Casimir bounds for Cr₁₁ as an 11-site fragment of the kagome lattice

All 11 sites are Cr³⁺ (s = 3/2). H = Σ J Sᵢ·Sⱼ over 13 bonds (model values, cm⁻¹):
J = 10 on 1–5, 1–6, 3–4, 5–10, 6–11, 7–8
J = 6 on 4–10, 5–6, 7–11
J = 4 on 2–3, 4–5, 6–7, 8–9
Bound E₀, the lowest of its 4,194,304 energies, by splitting H into solvable pieces.

Bounds are rounded outwards (lower ones down, upper ones up). Gaps, the slack and its shares come from the printed numbers.

If H is a sum of pieces, E₀ is at least the sum of their lowest eigenvalues. S(A) sums the spins on the sites A, so S(A)² = Σ s(s+1) + 2Σ Sᵢ·Sⱼ. Two such spins of sizes a and b, coupled to c (written a ⊗ b → c), have S(A)·S(B) = [c(c+1) − a(a+1) − b(b+1)]/2. Images are under (2 9)(3 8)(4 7)(5 6)(10 11).

Minimizing each bond, E₀ ≥ −6×10×(3/2)×(3/2 + 1) − 4×4×(3/2)×(3/2 + 1) − 3×6×(3/2)×(3/2 + 1) = −352.5. That would need S₅·S(1,4,6,10) = −4×3.75 = −15, below its minimum −10.5.

A star is a site with some of its neighbours. A linear program shares the couplings among stars:
  4 S₄·S(3,5,10) ≥ −4×(3/2)×(9/2 + 1) = −33; likewise S₇·S(6,8,11)
  3 S₅·S(1,6,10) ≥ −3×(3/2)×(9/2 + 1) = −24.75; likewise S₆·S(1,5,11)
  4 S₃·S(2,4) ≥ −4×(3/2)×(3 + 1) = −24; likewise S₈·S(7,9)
  2 S₄·S(3,10) ≥ −2×(3/2)×(3 + 1) = −12; likewise S₇·S(8,11)
  7 S₅·S(1,10) ≥ −7×(3/2)×(3 + 1) = −42; likewise S₆·S(1,11)
Pairs in several pieces get their full J: 7 + 3 = 10 on 1–5, 5–10; 2×4 + 2 = 10 on 3–4; 4 + 2 = 6 on 4–10; 2×3 = 6 on 5–6 (and pairs equivalent by symmetry). So E₀ ≥ −2×33 − 2×24.75 − 2×24 − 2×12 − 2×42 = −271.5. No weights do better: ⟨Sᵢ·Sⱼ⟩ = −3 on 1–5, 1–6, 2–3, 3–4, 4–10, 5–10, 6–11, 7–8, 7–11, 8–9; −2.25 on 4–5, 5–6, 6–7 obeys all such inequalities at this energy. But it makes S(1,5,6)² = 11.25 + 2×(−2×3 − 2.25) = −5.25, below its minimum 0.75.

Adding triangles:
  3 S(1,5,6)² ≥ 3×(1/2)×(3/2) = 2.25
  4 S₃·S(2,4) ≥ −4×(3/2)×(3 + 1) = −24; likewise S₈·S(7,9)
  2 S(4,5,10)² ≥ 2×(1/2)×(3/2) = 1.5; likewise S(6,7,11)²
  4 S₅·S(1,10) ≥ −4×(3/2)×(3 + 1) = −24; likewise S₆·S(1,11)
  2 S₁₀·S(4,5) ≥ −2×(3/2)×(3 + 1) = −12; likewise S₁₁·S(6,7)
  6 S₃·S₄ ≥ −6×(3/2)×(3/2 + 1) = −22.5; likewise S₇·S₈
Pairs in several pieces get their full J: 6 + 4 = 10 on 1–5, 3–4; 4 + 2 = 6 on 4–10; 2×4 + 2 = 10 on 5–10 (and pairs equivalent by symmetry). Subtract the squares' s(s+1) terms, 21×3.75 = 78.75. So E₀ ≥ 2.25 − 2×24 + 2×1.5 − 2×24 − 2×12 − 2×22.5 − 78.75 = −238.5.

S(A)², S(B)² and S(A)·S(B) commute, so mixed pieces are solvable too, bonded or not:
  10 S₁·S(5,6) + 3 S(5,6)² is least at 3/2 ⊗ 2 → 1/2: 10×(−4.5) + 3×6 = −27
  4 S₃·S(2,4) ≥ −4×(3/2)×(3 + 1) = −24; likewise S₈·S(7,9)
  2 S₄·S(5,10) + 3 S(5,10)² is least at 3/2 ⊗ 0 → 3/2: 2×0 + 3×0 = 0 [2 images]
  4 S₁₀·S(4,5) + S(4,5)² is least at 3/2 ⊗ 3 → 3/2: 4×(−6) + 12 = −12 [2 images]
  6 S₃·S₄ ≥ −6×(3/2)×(3/2 + 1) = −22.5; likewise S₇·S₈
Pairs in several pieces get their full J: 6 + 4 = 10 on 3–4, 5–10; 2×2 = 4 on 4–5; 4 + 2 = 6 on 4–10 (and pairs equivalent by symmetry). Subtract the squares' s(s+1) terms, 22×3.75 = 82.5. So E₀ ≥ −27 − 2×24 − 2×12 − 2×22.5 − 82.5 = −226.5.

Any state's mean energy bounds E₀ from above. A collinear state with 2, 4, 5, 6, 7, 9 down frustrates 4–5, 5–6, 6–7 and gives −6×22.5 − 2×13.5 − 2×9 + 2×9 + 13.5 = −148.5. In a coupled state Sᵢ acts as gᵢS(A) (projection theorem), with g = 1 at first. Joining A to B adds the energy K times the product S(A)·S(B), where K = Σ J gᵢgⱼ over the bonds between them:
  Align S(1,11) to 3: g = 1/2.
  Align S(2,4) to 3: g = 1/2.
  Align S(7,9) to 3: g = 1/2.
  S(1,11) with S₆, 3 ⊗ 3/2 → 3/2: product (3.75 − 12 − 3.75)/2 = −6, K = 2×10×(1/2) = 10, energy −60; g scales by (12 − 6)/3.75 = 8/5 and −3/5.
  S(7,9) with S₈, 3 ⊗ 3/2 → 3/2: product (3.75 − 12 − 3.75)/2 = −6, K = 10×(1/2) + 4×(1/2) = 7, energy −42; g scales by (12 − 6)/3.75 = 8/5 and −3/5.
  S(1,6,11) with S₁₀, 3/2 ⊗ 3/2 → 3: product (12 − 3.75 − 3.75)/2 = 2.25, K = 0, energy 0; g scales by 1/2 and 1/2.
  S(1,6,10,11) with S₅, 3 ⊗ 3/2 → 3/2: product (3.75 − 12 − 3.75)/2 = −6, K = 10×(2/5) + 6×(−3/10) + 10×(1/2) = 7.2, energy −43.2; g scales by (12 − 6)/3.75 = 8/5 and −3/5.
  S(2,4) with S₃, 3 ⊗ 3/2 → 3/2: product (3.75 − 12 − 3.75)/2 = −6, K = 4×(1/2) + 10×(1/2) = 7, energy −42; g scales by (12 − 6)/3.75 = 8/5 and −3/5.
  S(2,3,4) with S(7,8,9), 3/2 ⊗ 3/2 → 3: product (12 − 3.75 − 3.75)/2 = 2.25, K = 0, energy 0; g scales by 1/2 and 1/2.
  S(1,5,6,10,11) with S(2,3,4,7,8,9), 3/2 ⊗ 3 → 3/2: product (3.75 − 3.75 − 12)/2 = −6, K = 4×(−3/5)×(2/5) + 4×(−12/25)×(2/5) + 6×(2/5)×(4/5) + 6×(2/5)×(16/25) = 1.728, energy −10.368.
So E₀ ≤ −60 − 2×42 − 43.2 − 10.368 = −197.568, with S = 3/2.

method | certified E₀ | relative gap to −207.61
13 bonds | ≥ −352.50 | 70%
+ 35 stars | ≥ −271.50 | 31%
+ 3 triangles | ≥ −238.50 | 15%
9 pieces as above | ≥ −226.50 | 9.1%
best mixed pieces found on pairs, ≤ 6 connected sites, stars or bicliques (0.2 s) | ≥ −225.05 | 8.4%
SDP, ⟨O†O⟩ ≥ 0 for O linear in the spins (30 moments, <0.1 s) | ≥ −249.01 | 20%
SDP, O quadratic (820 moments, 0.9 s) | ≥ −209.68 | 1.0%
collinear | ≤ −148.50 | 28%
coupled | ≤ −197.56 | 4.8%
matrix-product state (80 multiplets kept, S = 3/2, 2 s) | ≤ −207.61 | 0

Uncertified ⟨Sᵢ·Sⱼ⟩, averaged over images, in the matrix-product state (coupled state in brackets): −2.62 (−2.70) on 1–5, −2.62 (−3.00) on 2–3, −3.23 (−3.00) on 3–4, 1.23 (1.30) on 4–5, −2.16 (−1.73) on 4–10, 1.15 (1.80) on 5–6, −3.03 (−3.00) on 5–10. The last split's slack, −207.61 + 226.5 = 18.89, divides among its pieces by how far their means in that state (from unrounded correlations) exceed their minima:
piece | mean | minimum | share with images
6 S₃·S₄ | −19.35 | −22.5 | 33%
2 S₄·S(5,10) + 3 S(5,10)² | 2.44 | 0 | 26%
10 S₁·S(5,6) + 3 S(5,6)² | −22.9 | −27 | 22%
4 S₁₀·S(4,5) + S(4,5)² | −10.8 | −12 | 13%
4 S₃·S(2,4) | −23.36 | −24 | 7%
Rounding makes the shares total 101%.